A particle in a polyiamond of 44 triangles

·· ▲A ·· ▲B ·· ▲C ▼D ▲E ▼F ·· ··
·· ▼G ▲H ▼I ▲J ▼K ▲L ▼M ▲N ▼O ··
·· ▲P ▼Q ▲R ▼S ▲T ▼U ▲V ▼W ▲X ▼Y
▲Z ▼a ▲b ▼c ▲d ▼e ▲f ▼g ▲h ▼i ··
▼j ·· ▼k ▲l ▼m ▲n ▼o ▲p ▼q ·· ··
·· ·· ·· ·· ·· ·· ·· ▼r ·· ·· ··

These equilateral triangles of side 1 are joined along their common edges. Bound the lowest eigenvalue λ₁ of the continuum −∇² with hard walls. Where is the particle?

Bounds are rounded outwards (lower ones down, upper ones up), and the tabulated levels μ are rounded down. Gaps come from the printed bounds.

The area is 11√3, so Faber–Krahn gives λ₁ ≥ 0.9535. Along the three lattice directions, chord lengths ℓ are at most (5, 5, 5) in J, R, S, T, c, d and e; (5, 5, 4) in H, I, K, L, M, Q, U, f and m; (5, 4, 4) in N, V, W, X, g, h, i, n, o and p. Each chord costs at least π²/ℓ², |∇ψ|² is 2/3 of the three squared derivatives' sum, and no triangle, listed or not, has a smaller Σ1/ℓ² than the first, so λ₁ ≥ (2π²/3)(1/25 + 1/25 + 1/25) ≥ 0.7895.

Crouzeix–Raviart functions are linear on each triangle and match only at edge midpoints. Their lowest level μ obeys μu = 16u − 4s, where s sums u over the other edges of an edge's two triangles. By Collatz–Wielandt, the largest s/u for any positive u on the 54 inner edges bounds μ from below:

edge | u | s | s/u ≤
AG | 7 | 24 | 3.429
BI | 26 | 40 + 57 = 97 | 3.731
CD | 17 | 41 + 20 = 61 | 3.589
CK | 41 | 17 + 67 + 69 = 153 | 3.732
DE | 20 | 17 + 16 + 40 = 73 | 3.650
EF | 16 | 20 + 40 = 60 | 3.750
EM | 40 | 20 + 16 + 65 + 49 = 150 | 3.750
GH | 24 | 7 + 40 + 43 = 90 | 3.750
HI | 40 | 26 + 24 + 43 + 57 = 150 | 3.750
HQ | 43 | 24 + 40 + 34 + 62 = 160 | 3.721
IJ | 57 | 26 + 40 + 67 + 81 = 214 | 3.755
JK | 67 | 41 + 57 + 81 + 69 = 248 | 3.702
JS | 81 | 57 + 67 + 83 + 96 = 303 | 3.741
KL | 69 | 41 + 67 + 65 + 86 = 259 | 3.754
LM | 65 | 40 + 69 + 86 + 49 = 244 | 3.754
LU | 86 | 69 + 65 + 98 + 88 = 320 | 3.721
MN | 49 | 40 + 65 + 27 + 51 = 183 | 3.735
NO | 27 | 49 + 51 = 100 | 3.704
NW | 51 | 49 + 27 + 69 + 44 = 189 | 3.706
PQ | 34 | 43 + 22 + 62 = 127 | 3.736
Pa | 22 | 34 + 16 + 32 = 82 | 3.728
QR | 62 | 43 + 34 + 83 + 72 = 232 | 3.742
RS | 83 | 81 + 62 + 72 + 96 = 311 | 3.747
Rc | 72 | 62 + 83 + 54 + 71 = 270 | 3.750
ST | 96 | 81 + 83 + 98 + 96 = 358 | 3.730
TU | 98 | 86 + 96 + 96 + 88 = 366 | 3.735
Te | 96 | 96 + 98 + 82 + 83 = 359 | 3.740
UV | 88 | 86 + 98 + 69 + 76 = 329 | 3.739
VW | 69 | 51 + 88 + 76 + 44 = 259 | 3.754
Vg | 76 | 88 + 69 + 73 + 55 = 285 | 3.750
WX | 44 | 51 + 69 + 19 + 25 = 164 | 3.728
XY | 19 | 44 + 25 = 69 | 3.632
Xi | 25 | 44 + 19 + 29 = 92 | 3.680
Za | 16 | 22 + 5 + 32 = 59 | 3.688
Zj | 5 | 16 | 3.200
ab | 32 | 22 + 16 + 54 + 27 = 119 | 3.719
bc | 54 | 72 + 32 + 27 + 71 = 202 | 3.741
bk | 27 | 32 + 54 + 15 = 101 | 3.741
cd | 71 | 72 + 54 + 82 + 57 = 265 | 3.733
de | 82 | 96 + 71 + 57 + 83 = 307 | 3.744
dm | 57 | 71 + 82 + 28 + 32 = 213 | 3.737
ef | 83 | 96 + 82 + 73 + 60 = 311 | 3.747
fg | 73 | 76 + 83 + 60 + 55 = 274 | 3.754
fo | 60 | 83 + 73 + 34 + 35 = 225 | 3.750
gh | 55 | 76 + 73 + 29 + 28 = 206 | 3.746
hi | 29 | 25 + 55 + 28 = 108 | 3.725
hq | 28 | 55 + 29 + 21 = 105 | 3.750
kl | 15 | 27 + 28 = 55 | 3.667
lm | 28 | 57 + 15 + 32 = 104 | 3.715
mn | 32 | 57 + 28 + 34 = 119 | 3.719
no | 34 | 60 + 32 + 35 = 127 | 3.736
op | 35 | 60 + 34 + 21 + 15 = 130 | 3.715
pq | 21 | 28 + 35 + 15 = 78 | 3.715
pr | 15 | 35 + 21 = 56 | 3.734

So μ ≥ 16 − 4×214/57 = 56/57, from IJ. Liu's bound 1/λ₁ ≤ 1/μ + (0.1893h)² allows for what such functions miss on triangles of side h. With h = 1 it gives λ₁ ≥ 0.9490. From above, take a continuous piecewise linear ψ with these values on the lattice with h = 1/2, where dots lie on the wall:

         ·       ·       ·   ·   ·   ·   ·
       ·   ·   ·   ·   ·   3   3   1   ·
     ·   0   ·   2   ·   6   7   5   ·   ·   ·
       ·   2   5   8  10  11  10   7   3   ·
         ·   6  11  14  16  15  12   7   ·   ·   ·
       ·   5  11  15  18  18  16  12   6   2   ·
     ·   4   9  14  17  19  18  15  10   4   ·
   ·   2   5  10  14  17  17  15  11   5   ·
 ·   0   ·   5   9  12  13  12  10   5   ·
   ·   ·   ·   4   6   7   7   6   4   ·
     ·       ·   ·   ·   ·   ·   2   ·
                               ·   ·
                                 ·

With Σψ² = 6867 and Σψψ′ = 19025 over neighbouring pairs, λ₁ ≤ 32(20601 − 19025)/(20601 + 19025) ≤ 1.273. On finer meshes, the same two methods give:

h | edges | μ | lower | upper | gap/upper | time
1/2 | 240 | 1.1336 | 1.122 | 1.262 | 11% | 20 ms
1/4 | 1008 | 1.1667 | 1.163 | 1.216 | 4.4% | 20 ms
1/8 | 4128 | 1.180 | 1.179 | 1.200 | 1.8% | 70 ms
1/16 | 16704 | 1.1855 | 1.1853 | 1.1936 | 0.70% | 1.2 s (also bounding λ₂ to λ₅)

Given λ₂ ≥ 2.69 from the last mesh, Lehmann–Goerisch with 3537 quartic functions narrows this to 1.189410 ≤ λ₁ ≤ 1.189445.

From the largest down, the probabilities in the best trial state, and in brackets those of the Crouzeix–Raviart eigenvector at h = 1 (both uncertified), are T 9.7% (8.9%), e 8.5% (7.4%), U 8.1% (7.8%), S 7.3% (7.2%), V 6.0% (5.8%), f 6.0% (5.2%), d 5.6% (4.8%), R 5.3% (5.1%), g 5.2% (4.6%), L 4.8% (5.1%), c 4.7% (4.2%), J 3.6% (4.5%) and the other 32 together 25.2% (29.4%).